Anisotropic Rabi model: third level of a sector

A doublet (σz = ±1, σ₊ = σ₋† = |↑⟩⟨↓|) couples to an untruncated oscillator a. In units of a's quantum,
H = a†a + 0.25σz + (aσ₊ + a†σ₋) + 0.2(a†σ₊ + aσ₋).
Enclose the third-lowest eigenvalue E among the states that H connects to |0,↓⟩ (no quanta).

Bounds are rounded outwards (lower ones down, upper ones up). Gaps come from the printed numbers.

aσ₊ annihilates |0,↓⟩, and a†σ₊ and a†σ₋ alternately generate |0,↓⟩, |1,↑⟩, |2,↓⟩, |3,↑⟩, |4,↓⟩, …. In this chain d(n) = ⟨n|H|n⟩ and β(n) = ⟨n−1|H|n⟩², counting sites from 0.
|2j,↓⟩: d(2j) = 2j − 0.25, β(2j) = 2j.
|2j+1,↑⟩: d(2j+1) = (2j+1) + 0.25 = 2j + 1.25, β(2j+1) = 0.04(2j+1).
Thus d = −0.25, 1.25, 1.75, 3.25, 3.75, 5.25, 5.75, 7.25, … and β = 0, 0.04, 2, 0.12, 4, 0.2, 6, 0.28, ….

For any weight q > 0, a link can lower the energy by at most qψ(n)² + (β/q)ψ(n−1)², by a completed square. So H ≥ diag R, with R(n) = d(n) − q(n) − β(n+1)/q(n+1) and q(0) = 0. For the tail, q(2j) = 0.5(2j) and q(2j+1) = 0.32(2j+1) give
R(2j) = 2j − 0.25 − 0.5(2j) − 0.125 = j − 0.375,
R(2j+1) = 2j + 1.25 − 0.32(2j+1) − 2 = 1.36j − 1.07.
Beyond site 7, R(n) ≥ R(8) = 3.625 ≥ x = 1.441, so there the pivots of H − x, eliminated inwards by p(n) = d(n) − x − β(n+1)/p(n+1), are at least q(n). From q(8) = 4, rounding down:
p(7): 5.809 − 8/4 → 3.809
p(6): 4.309 − 0.28/3.809 → 4.235
p(5): 3.809 − 6/4.235 → 2.392
p(4): 2.309 − 0.2/2.392 → 2.225
p(3): 1.809 − 4/2.225 → 0.011
p(2): 0.309 − 0.12/0.011 → −10.601
p(1): −0.191 + 2/10.601 → −0.003
p(0): −1.691 + 0.04/0.003 → 11.642
With two negative pivots, Sylvester's law of inertia allows at most two levels below x, so E ≥ 1.441.

Cutting the chain after site 7 can only raise each level (Ritz). At x = 1.443, rounding up:
p(7): 5.807 → 5.807
p(6): 4.307 − 0.28/5.807 → 4.259
p(5): 3.807 − 6/4.259 → 2.399
p(4): 2.307 − 0.2/2.399 → 2.224
p(3): 1.807 − 4/2.224 → 0.009
p(2): 0.307 − 0.12/0.009 → −13.026
p(1): −0.193 + 2/13.026 → −0.039
p(0): −1.693 + 0.04/0.039 → −0.667
Three are negative, so E < 1.443.

Likewise, with more digits and enough sites to converge, for levels 1 to 4:
level | uncoupled | lower | upper
1 | −0.25 | −0.3190 | −0.3189
2 | 1.25 | 0.1034 | 0.1035
3 | 1.75 | 1.4419 | 1.4420
4 | 3.25 | 2.9265 | 2.9266
Levels 1 and 2 stay at least 0.422 apart.

Levels 2 to 4 have the mean spacing D ≈ 1.41. Each row is a separate certificate, whose pivots keep more digits than the worked ones.
last site kept | lower (pivots) | upper (chain cut there) | gap/D | time
2 | 0.29 (tail) | 2.95 | 1.9 | 2 ms
3 | 1.25 | 2.80 | 1.1 | 2 ms
5 | 1.430 | 1.456 | 0.018 | 3 ms
6 | 1.44167 | 1.44230 | 4.5e-4 | 3 ms
8 | 1.4419937 | 1.4419955 | 1.3e-6 | 5 ms
10 | 1.4419946843 | 1.4419946865 | 1.6e-9 | 4 ms
(tail): set by the least R further out.

The uncertified eigenvector's largest weights are 52.5% on |3,↑⟩, 42.4% on |4,↓⟩ and 3.0% on |1,↑⟩, with ⟨a†a⟩ ≈ 3.41 and ⟨σz⟩ ≈ 0.140.